The saturation field of the spin-(½, ½, 1) Heisenberg chain of edge-sharing pentagons

Each cell n ∈ ℤ has spins aₙ, bₙ and cₙ of lengths ½, ½ and 1 (ħ = 1), and

H = H₀ − h Sᶻ_total, with H₀ = Σₙ [aₙ·bₙ₊₁ − 2 (bₙ·cₙ + cₙ·aₙ₊₁) + aₙ·bₙ].

Bracket h_sat, the least h at which the polarized state is a ground state.

Bounds are rounded outwards (lower ones down, upper ones up), but values after ≈ are rounded to the nearest.

The polarized state has ⟨H₀⟩ = 2 × 1/4 − 2 × 2 × 1/2 = −1.5 per cell. A magnon (one spin lowered by a step) of momentum k costs an eigenvalue of h + T, where the Hermitian matrix T has

T_aa = 1, T_bb = 1, T_cc = 2, T_ab = 0.5 (1 + e^(ik)), T_ac = −√2 e^(−ik), T_bc = −√2.

With u = cos k, det(h + T) = h³ + 4h² − 0.5uh + 0.5h + 4u² + u − 5. This is h²(h + 4) at k = 0 and (h + 1)(h² + 3h − 2) at k = π. Over all k, the largest root in h occurs at k ≈ 0.521π. Below it a magnon lowers the energy, so h_sat ≥ h₁ ≈ 0.956875.

For each spin let ν = s − Sᶻ and β = S⁺/√(2s). Then, summing the quadratic form over sites, H = const + β†(h + T)β + V, with

V = Σₙ [ν(aₙ)ν(bₙ₊₁) − 2 [ν(bₙ)ν(cₙ) + ν(cₙ)ν(aₙ₊₁)] + ν(aₙ)ν(bₙ) + (h + 2) ν(cₙ)(ν(cₙ) − 1)/2].

Magnons attract through ν(bₙ)ν(cₙ) and ν(cₙ)ν(aₙ₊₁), so h₁ might not suffice.

From above, H is the sum of the translates of

K = a₁·b₂ − 2 (b₁·c₁ + c₁·a₂) + (1/2) (a₁·b₁ + a₂·b₂) − h[(1/2) (aᶻ₁ + aᶻ₂ + bᶻ₁ + bᶻ₂) + cᶻ₁],

whose polarized state lies below all its states with 1, 2, 3 and 4 magnons beyond h ≈ 2.5414, 1.030, 0.640 and 0.463 respectively (no larger number needs more than the highest of these), so h_sat ≤ 2.542. Adding to K the best terms that cancel between translates gives 0.95688.

So 0.95687 ≤ h_sat ≤ 0.95688, which is within 0.00001 of h₁. The upper bound comes from K with the best terms added, by a separate certificate that is not printed.

With coupling g on aₙ·bₙ₊₁ + aₙ·bₙ, the cluster c₁…c₃ confirms each h₁ as h_sat to 0.00001:

g | h₁ | reached at
0.25 | 0.2059 | k ≈ 0.569π
0.5 | 0.4336 | k ≈ 0.556π
1.5 | 1.5730 | k ≈ 0.473π
2 | 2.2844 | k ≈ 0.408π
3 | 4.0057 | k ≈ 0.160π